Ground-state bootstrap of an anharmonic well in a magnetic field

A spinless particle of unit mass and charge moves in ℝ², with ħ = 1, in a uniform field B = 2 across the plane. H = ½(p − A)² + V, with A = ½B(−y, x) and
  V = 2x² + 0.25x⁴ + 0.5y² + 0.5y⁴ − 0.25x²y² + y.
Bound the ground energy E₀ on both sides.

Bounds, including those on V and trial energies, are rounded outwards (lower ones down, upper ones up). Widths, growth factors and percentages come from the printed numbers.

Expanded,
  H = 0.5p_x² + 0.5p_y² − xp_y + yp_x + 0.25x⁴ − 0.25x²y² + 0.5y⁴ + 2.5x² + y² + y.
Means are averaged over the symmetry x → −x with complex conjugation. The equations of motion are
  i[H, x] = p_x + y
  i[H, y] = p_y − x
  i[H, p_x] = p_y − x³ + 0.5xy² − 5x
  i[H, p_y] = −p_x + 0.5x²y − 2y³ − 2y − 1
and stationarity gives
  O = x: ⟨p_x⟩ + ⟨y⟩ = 0
  O = p_y: −⟨p_x⟩ + 0.5⟨x²y⟩ − 2⟨y³⟩ − 2⟨y⟩ − 1 = 0
  O = xy: ⟨xp_y⟩ + ⟨yp_x⟩ − ⟨x²⟩ + ⟨y²⟩ = 0
  O = xp_x: ⟨p_x²⟩ + ⟨xp_y⟩ + ⟨yp_x⟩ − ⟨x⁴⟩ + 0.5⟨x²y²⟩ − 5⟨x²⟩ = 0
  O = yp_y: ⟨p_y²⟩ − ⟨xp_y⟩ − ⟨yp_x⟩ + 0.5⟨x²y²⟩ − 2⟨y⁴⟩ − 2⟨y²⟩ − ⟨y⟩ = 0
No operator lowers the ground energy, so ⟨O†[H, O]⟩ ≥ 0:
  O = x − iy: −⟨xp_y⟩ + ⟨yp_x⟩ + ⟨x²⟩ + ⟨y²⟩ + 1 ≥ 0
  O = p_x + ip_y: −⟨p_x²⟩ − ⟨p_y²⟩ + ⟨x³p_y⟩ + 0.5⟨x²yp_x⟩ − 0.5⟨xy²p_y⟩ − 2⟨y³p_x⟩ + 5⟨xp_y⟩ − 2⟨yp_x⟩ − ⟨p_x⟩ + 1.25⟨x²⟩ + 2.75⟨y²⟩ + 3.5 ≥ 0
  O = p_x − ip_y: ⟨p_x²⟩ + ⟨p_y²⟩ − ⟨x³p_y⟩ − 0.5⟨x²yp_x⟩ + 0.5⟨xy²p_y⟩ + 2⟨y³p_x⟩ − 5⟨xp_y⟩ + 2⟨yp_x⟩ + ⟨p_x⟩ + 1.25⟨x²⟩ + 2.75⟨y²⟩ + 3.5 ≥ 0
  O = p_x − ix: −⟨p_x²⟩ + ⟨xp_y⟩ − ⟨yp_x⟩ − ⟨x⁴⟩ + 0.5⟨x²y²⟩ − 3.5⟨x²⟩ − 0.25⟨y²⟩ + 3 ≥ 0
  O = p_y − iy: −⟨p_y²⟩ + ⟨xp_y⟩ − ⟨yp_x⟩ + 0.5⟨x²y²⟩ − 2⟨y⁴⟩ − 0.25⟨x²⟩ + ⟨y²⟩ − ⟨y⟩ + 1.5 ≥ 0
Products of x and p are Weyl-ordered.

The lowest Landau level and V ≥ −0.356, which a sum of squares proves, give E₀ ≥ 0.644. With mixed moments, H equals 1.68 + v†Gv, where the positive pivots of G's Gaussian elimination show that it is a sum of squares:
  v = (ip_y, p_x, y², x², y, ix, 1), G = [0.5, 0.2489, −0.2023, 0.0506, 0.7504, −0.5, 0.2465; 0.2489, 0.5, 0, 0, 0.5, −1.116, 0; −0.2023, 0, 0.5, −0.125, 0, −0.0298, −0.1796; 0.0506, 0, −0.125, 0.25, 0, 0.0075, −0.00254; 0.7504, 0.5, 0, 0, 1.3592, −1.042, 0.2977; −0.5, −1.116, −0.0298, 0.0075, −1.042, 2.50508, 0.0363; 0.2465, 0, −0.1796, −0.00254, 0.2977, 0.0363, 0.1864], pivots ≈ 0.50, 0.38, 0.39, 0.22, 0.0045, 0.0060, 0.0084
So E₀ ≥ 1.68.

By themselves, squares O†O with O above weight 2 add nothing, since their leading terms can't cancel. They count in the rows that impose both ⟨O†O⟩ ≥ 0 and ⟨O†[H, O]⟩ ≥ 0. The weights are 1 for x and y and 2 for each momentum. The table has the least and greatest ⟨H⟩ that the constraints allow, for all O up to a weight, from exactly checked semidefinite duals. The width between them is relative to E₀ − min V ≈ 2.13.

constraints | free moments | lower | upper | width | seconds
squares only | 16 | 1.691 | none | — | 0.02
both, weight 2 | 13 | 1.691 | 1.97 | 0.13 | 0.03
both, weight 3 | 27 | 1.7740 | 1.7795 | 0.0026 | 0.09
both, weight 4 | 43 | 1.7750146 | 1.775037 | 1.1×10⁻⁵ | 0.3
both, weight 5 | 70 | 1.77501727 | 1.77501729 | 9.4×10⁻⁹ | 2

A trial state with 46 oscillator states a mode gives E₀ ≤ 1.77501728. With constraints left out at weight 3, each bound's distance from the opposite end of the best interval, [1.77501727, 1.77501728], grows by the factor in brackets:

restriction | lower | upper
momenta appear in no product | 1.7699 (×5.0) | 1.96 (×41)
no O above weight 2 mixes variables | 1.7702 (×4.7) | 1.7843 (×2.1)
⟨O†[H, O]⟩ ≥ 0 only to weight 2, stationarity kept | 1.691 (×83) | 1.97 (×43)
⟨O†O⟩ only to weight 2 | 1.699 (×75) | 1.94 (×37)

With ⟨H⟩ at most the trial state's energy, the constraints bound other means, beside uncertified values.

mean of | certified at weight 3 | an optimum with squares only
L = xp_y − yp_x | [0.1523, 0.1562] | 0.13
x² + y² | [0.6130, 0.6168] | 0.63
y | [−0.3858, −0.3818] | −0.35
x² − y² | [−0.1946, −0.1906] | −0.20
(x² + y²)² | [0.7108, 0.7175] | 0.54

The trial states (x + iy)ᵐ exp(−(x² + y²)/4v) have energies
  m = 0: 0.25/v + 3.5v + 2v² ≤ 1.997 at v = 0.24
  m = 1: 0.5/v − 1 + 7v + 6v² ≤ 3.102 at v = 0.23
At B = 0, weight 3 and a trial state put the ground energy in [1.5301, 1.5319], so the diamagnetic shift is in [0.24311, 0.24492]. Keeping the zero-field state adds B²⟨x² + y²⟩/8 ≈ 0.3285, which is 34% above the shift's upper bound. In other fields, at weight 3:

B | E₀ | ⟨xp_y − yp_x⟩
1 | [1.5938, 1.6011] | [0.0718, 0.0762]
3 | [2.0459, 2.0497] | [0.2459, 0.2520]
4 | [2.3833, 2.3859] | [0.3543, 0.3598]